A lower bound on the ²S energy of Re⁶⁸⁺ from three moments of the distance between electrons

In Re⁶⁸⁺, N = 7 electrons move around a fixed nucleus of charge Z = 75. In atomic units their nonrelativistic Hamiltonian is H = Σ h_i + Σ 1/r_ij, with h = −½∇² − Z/r and the second sum over the 21 pairs. We bound E, the lowest energy with total spin S = 1/2, orbital angular momentum L = 0 and even parity, in the continuum and not just in a basis set. H conserves those and the z components of S and L, so we fix them all. States and levels of H always mean those of this sector. Working is shown rounded, but the final bounds have been verified in interval arithmetic from the exact integrals. Bounds on E are rounded outwards, and the windows between them come from the printed numbers. Some other working uses unrounded values, so its last digits may not match, and a number printed as zero may only be small.

Shells and pairs
The levels of h are −Z²/2n², which is −2812.5 for the K shell (1s) and −703.125 for the L shell (2s and 2p). Call everything orthogonal to them external, or X. There h ≥ −Z²/18 = −312.5. The lowest occupation of the shells is K²L⁵, with a one-electron energy of −(13/8)Z² = −9140.625. Its only ²S term comes from the configuration 1s² 2s 2p⁴.

The mean of any function of r₁₂ in a pair state is a combination of the direct and exchange radial integrals F^k and G^k of its k-th Legendre component. For Z = 1 these are:
integral | r₁₂ | 1/r₁₂ | 1/r₁₂²
F⁰(1s,1s) | 35/16 | 5/8 | 2/3
F⁰(1s,2s) | 1007/162 | 17/81 | 0.09007
G⁰(1s,2s) | −896/19683 | 16/729 | 512/10935
F⁰(1s,2p) | 2549/486 | 59/243 | 0.08833
G¹(1s,2p) | −896/2187 | 112/2187 | 256/3645
F⁰(2s,2s) | 2167/256 | 77/512 | 4/105
F⁰(2s,2p) | 2001/256 | 83/512 | 17/420
G¹(2s,2p) | −837/256 | 45/512 | 3/56
F⁰(2p,2p) | 1815/256 | 93/512 | 11/210
F²(2p,2p) | −165/256 | 45/512 | 2/21

They scale as 1/Z, Z and Z². Here are the pair states at Z = 75, with the mean number of pairs that the ²S term has in each.
pair | number | integrals | ⟨r₁₂⟩ | ⟨1/r₁₂⟩ | ⟨1/r₁₂²⟩
1s² ¹S | 1 | F⁰ | 0.02917 | 46.88 | 3750
1s2s ¹S | 1/2 | F⁰ + G⁰ | 0.08227 | 17.39 | 770.0
1s2s ³S | 3/2 | F⁰ − G⁰ | 0.08349 | 14.09 | 243.3
1s2p ¹P° | 2 | F⁰ + (1/3)G¹ | 0.06811 | 19.49 | 628.5
1s2p ³P° | 6 | F⁰ − (1/3)G¹ | 0.07175 | 16.93 | 365.2
2s² ¹S | 0 | F⁰ | 0.1129 | 11.28 | 214.3
2s2p ¹P° | 1 | F⁰ + (1/3)G¹ | 0.08969 | 14.36 | 328.1
2s2p ³P° | 3 | F⁰ − (1/3)G¹ | 0.1187 | 9.961 | 127.2
2p² ¹S | 4/3 | F⁰ + (2/5)F² | 0.09109 | 16.26 | 508.9
2p² ³P | 3 | F⁰ − (1/5)F² | 0.09625 | 12.30 | 187.5
2p² ¹D | 5/3 | F⁰ + (1/25)F² | 0.09419 | 13.89 | 316.1
The pairs 2s² ¹S and 2p² ¹S have the same symmetry. The element between them, −G¹(2s,2p)/√3, is 0.02517 for r₁₂ and −3.806 for 1/r₁₂.

The upper bound
Summed over the pairs, the repulsion is 46.88 + (1/2)·17.39 + (3/2)·14.09 + 2·19.49 + 6·16.93 + 14.36 + 3·9.961 + (4/3)·16.26 + 3·12.30 + (5/3)·13.89 = 343.2, so the hydrogenic state has the energy −8797.4. With Z − q in place of Z in its orbitals, it has −(13/8)(Z² − q²) + 4.577(Z − q). That is least at q = 1.41, and gives E ≤ −8800.6. Hydrogenic orbitals with the separate charges 74.6 for 1s, 73.2 for 2s and 72 for 2p, made orthogonal in order of n, give E ≤ −8802.7.

A first lower bound
Bazley's inequality says that 1/r₁₂ ≥ Π(Π r₁₂ Π)⁻¹Π for any projector Π on pair states. For each pair we may choose Π according to where the other electrons are, since that commutes with everything that acts on the pair. Take Π to project on the KK, KL or LL pair states, whichever makes the number of K electrons 2. The resulting Hamiltonian conserves the occupation of the shells. With two K electrons, each pair within the K and L shells keeps a repulsion of 1/⟨r₁₂⟩. The exception is 2s² ¹S with 2p² ¹S, whose 2 × 2 matrix has to be inverted. That gives them 9.442 and 11.70, with −2.609 between them. All other pairs keep nothing.

In K²L⁵ the repulsion kept is 34.29 + (1/2)·12.15 + (3/2)·11.98 + 2·14.68 + 6·13.94 + 11.15 + 3·8.421 + (4/3)·11.70 + 3·10.39 + (5/3)·10.62 = 272.2, which gives an energy of −8868.4. In K²L⁴X, the K and L electrons must have spin 0 or 1. Of such terms, 1s² 2s² 2p² with 1s² 2p⁴ ³P keeps the least repulsion, 34.29 + 12.15 + 3·11.98 + 14.68 + 3·13.94 + 9.442 + 11.15 + 3·8.421 + 10.39 = 195.1 in 1s² 2s² 2p², likewise 210.4 in 1s² 2p⁴, and −1.5 between them. The lower eigenvalue of that matrix is 195.0. In the same way, each other occupation that occurs in the sector has a floor under its energy.
occupation | one-electron energy ≥ | lowest term | repulsion kept | floor
K²L⁴X | −8750.0 | 1s² 2s² 2p² with 1s² 2p⁴ ³P | 195.0 | −8555.0
K²L³X² | −8359.4 | 1s² 2s² 2p with 1s² 2p³ ²P° | 137.9 | −8221.4
KL⁶ | −7031.2 | – | 0 | −7031.2
KL⁵X | −6640.6 | – | 0 | −6640.6
KL⁴X² | −6250.0 | – | 0 | −6250.0
L⁷ | −4921.9 | – | 0 | −4921.9
L⁶X | −4531.2 | – | 0 | −4531.2
L⁵X² | −4140.6 | – | 0 | −4140.6
Of the remaining occupations that symmetry doesn't rule out, K²L²X³ has the lowest floor, −7877.5.
Every floor is higher, so E ≥ −8868.5.

Spending the spare energy
The other occupations have energy to spare, and we can trade it for more repulsion in the lowest one. Write V = 1/r₁₂, W = Π(Π r₁₂ Π)⁻¹Π and Q = 1 − Π. Bazley's inequality loses Δ = ΠVΠ − W. For any operator Y, expanding (1 − r₁₂Y)†V(1 − r₁₂Y) ≥ 0 gives V ≥ Y + Y† − Y†r₁₂Y. With Y = (1 − τ)W + τVΠ, that is V ≥ ΠVΠ − (1 − τ)²Δ + τ(QVΠ + ΠVQ). The last term takes the pair out of Π, and we remove it by completing a square with any κ > 0:
V ≥ ΠVΠ − (1 − τ)²Δ − τ²σ²/κ − κQ, where σ² = ΠV²Π − (ΠVΠ)².
The best τ is Δκ/(Δκ + σ²), which recovers τΔ. In return, a pair that is outside Π now attracts with strength κ. We use this only where the other electrons' shells are those of K²L⁵ less a pair in Π, with its own κ and τ for KK, KL and LL pairs, and keep Bazley's inequality elsewhere.

For example, 1s2p ³P° has Δ = 16.93 − 1/0.07175 = 2.99 and σ² = 365.2 − 16.93² = 78.6. For small κ a class of pairs recovers about κΔ²/σ². Summed over the pairs:
pairs | Δ | σ² | Δ²/σ²
KK | 12.6 | 1553 | 0.10
KL | 33.4 | 1269 | 0.88
LL | 25.1 | 827 | 0.76

Each other occupation pays for every pair whose removal leaves the same shells as removing a pair from K²L⁵. Its spare energy, the height of its floor above −8868.4, has to cover both that payment and the gain in the bound.
occupation | spare energy | payment
K²L⁴X | 313.4 | 2κ_KL + 4κ_LL
K²L³X² | 647.0 | κ_LL
KL⁶ | 1837 | 6κ_KK + 15κ_KL
KL⁵X | 2228 | κ_KK + 5κ_KL
KL⁴X² | 2618 | κ_KL
L⁷ | 3947 | 21κ_KK
L⁶X | 4337 | 6κ_KK
L⁵X² | 4728 | κ_KK

The occupation with the least to spare for each payment is K²L⁴X. A unit of its spare energy buys at first 0.88/2 = 0.44 from KL pairs or 0.76/4 = 0.19 from LL pairs. It pays nothing for KK pairs, so only the other occupations limit κ_KK. We optimize the prices in several forms, to two digits, and note which occupation has the least left over.
form | κ_KK | κ_KL | κ_LL | least left over | gain
all equal | 46 | 46 | 46 | K²L⁴X | 36.3
only KK pairs | 180 | 0 | 0 | L⁷ | 7.5
only KK and KL pairs | 91 | 84 | 0 | KL⁶ | 28.3
only KK and LL pairs | 180 | 0 | 72 | K²L⁴X | 24.7
all free | 150 | 59 | 38 | K²L⁴X | 40.6

The proof
KK pairs: σ²/κ is 1553/150 = 10.4, so take τ = 0.55 ≈ 12.6/(12.6 + 10.4). The loss is 0.45²·12.6 + 0.55²·10.4 = 5.68.
KL pairs: σ²/κ is 1269/59 = 21.5, so take τ = 0.61 ≈ 33.4/(33.4 + 21.5). The loss is 0.39²·33.4 + 0.61²·21.5 = 13.1.
LL pairs: σ²/κ is 827/38 = 21.8, so take τ = 0.54 ≈ 25.1/(25.1 + 21.8). The loss is 0.46²·25.1 + 0.54²·21.8 = 11.7.
So K²L⁵ keeps a repulsion of 343.2 − 30.4 = 312.8, for an energy of −8827.8. After paying, the lowest other floors are −8555.0 − 2·59 − 4·38 = −8825.0 for K²L⁴X, −7031.2 − 6·150 − 15·59 = −8816.2 for KL⁶ and −8221.4 − 38 = −8259.4 for K²L³X².

Result
−8827.8 ≤ E ≤ −8802.7. The window of 25.1 is 7.3% of the hydrogenic state's repulsion, where Bazley's inequality alone left 65.8.